Ground state of 12 particles with the Coulomb repulsion 1/r on a prolate spheroid

12 identical classical particles lie on the spheroid ρ² + (z/2)² = 1 (ρ is the distance from the z axis). Each of the 66 pairs adds v = 1/r, with r the straight-line distance. Enclose the lowest energy E₀ over all configurations.

Bounds are rounded outwards (lower ones down, upper ones up). Gaps come from the printed bounds.

The tangent in r² at r = 2.95 gives v ≥ 0.50847 − 0.019477r² (rounded outwards). All points lie in a ball of squared radius 4, so Σ_pairs r² ≤ 576, and E₀ ≥ 22.3. A regular 12-gon at ρ = 1 has the distances 0.518, 1, 1.414, 1.732, 1.932, 2. Unrounded, they give v = 1.932, 1.000, 0.7071, 0.5774, 0.5176, 0.5000, so E₀ ≤ 59.9.

The best of 600 numerical descents (point group C2), with its particles grouped by place on the meridian, and with distances and energies from the unrounded positions:
particles | ρ | z | azimuths φ (°) | nearest r | Σv within
1 | 0.104 | 1.989 | 266 | 0.943 | 0
1 | 0.684 | 1.459 | 110 | 0.943 | 0
2 | 0.79 to 0.83 | 1.13 to 1.23 | 0 249 | 1.11 to 1.12 | 0.751
1 | 0.979 | 0.405 | 161 | 1.302 | 0
2 | 0.999 | −0.08 to 0.08 | 68 325 | 1.426 | 0.636
1 | 0.979 | −0.405 | 232 | 1.302 | 0
2 | 0.79 to 0.83 | −1.23 to −1.13 | 33 144 | 1.11 to 1.12 | 0.751
1 | 0.684 | −1.459 | 283 | 0.943 | 0
1 | 0.104 | −1.989 | 128 | 0.943 | 0
Pairs between rows add 34.730. The total, verified and rounded up, gives E₀ ≤ 36.868.

Let K(x, x′) = Σ_m K_m(s, s′) cos m(φ − φ′), s being the place on the meridian. If each K_m is a positive semidefinite form in a few functions of s, then Σ_ij K, with i = j included, is a sum of squares. Subtracting it and sharing the one-body terms among the pairs gives E₀ ≥ 66 min [v − 2K(x, x′) + W(x) + W(x′)] with W = −K(x, x)/11. With functions adapted to the trial configuration above, a semidefinite program picks K at sampled positions, and the minimum is then bounded rigorously on small cells that cover all positions. Its dual, the relaxed optimum, is a pair distribution that no configuration need have. The table gives its (uncertified) particle count and mean z in zones cut midway between the rows above, omitting zones with under 0.01 and merging neighbours whose means nearly coincide. Gaps are relative to 12a|v′(a)| = 10.7, with a = 1.12 the median nearest distance.
functions for m = 0, 1, … | relaxed optimum | lower bound | gap | seconds
4 2 | 3.03 at 2, 0.01 at 1.56, 0.03 at 0.95, 2.92 at 0.6, 0.01 at ≈0, 2.93 at −0.59, 0.03 at −0.97, 0.01 at −1.56, 3.03 at −2 | 32.66 | 39% | 7.0
6 3 2 | 1.93 at 1.93, 0.27 at 1.65, 1.04 at 1.07, 2.78 at 0.56, 0.02 at 0.04, 2.34 at −0.54, 1.18 at −0.92, 0.5 at −1.5, 1.94 at −1.92 | 35.900 | 9.0% | 5.6
8 6 4 2 | 1.32 at 1.99, 0.1 at 1.4, 2.82 at 1.14, 0.74 at 0.48, 1.92 at 0.01, 0.85 at −0.43, 2.76 at −1.14, 0.17 at −1.39, 1.32 at −1.99 | 36.703 | 1.5% | 8.4
10 8 7 5 4 2 | 1.03 at 1.99, 0.25 at 1.48, 2.88 at 1.22, 0.38 at 0.45, 2.93 at ≈0, 0.38 at −0.45, 2.86 at −1.22, 0.26 at −1.47, 1.03 at −1.99 | 36.806 | 0.58% | 9.2
13 12 10 9 8 6 4 2 | 1 at 2, 3.21 at 1.25, 0.02 at 0.4, 3.54 at ≈0, 0.02 at −0.41, 3.21 at −1.25, 1 at −2 | 36.820 | 0.45% | 18

Of the best kernel's gap of 0.048 (with shares from unrounded values), 40% is the trial's Σ_ij K, led by m = 1 (14%), m = 2 (12%), m = 5 (4%) and m = 6 (3%). Passing from sampled positions to whole cells loses 14%, and the rest is pairs above the minimum.

The number n of particles with |z| < 2 cos(π/4) ≈ 1.414 is 8 in the trial and 9.98 in the best kernel's relaxed optimum. Adding up the table's zones by their means would give 10.00, but the cut runs through a zone. Once n is fixed, pairs with two, one or no particles there can have separate minima. For n = 8 a new kernel gives 28 × 0.557686 + 32 × 0.558161 + 6 × 0.558323 ≥ 36.826. One more kernel is made for n = 0 to 7 together and one for n = 9 to 12 together (55 s in all), and each n takes the best bound from any kernel, the earlier ones included:
n | E, at least
0 to 3 | 36.870
4 | 36.861
5 | 36.851
6 | 36.841
7 | 36.831
8 | 36.826
9 | 36.822
10 to 12 | 36.820
Bounds above 36.868 rule out all but n = 4 to 12 for a ground state. In all, 36.820 ≤ E₀ ≤ 36.868, a gap of 0.45% against the tangent's 136%.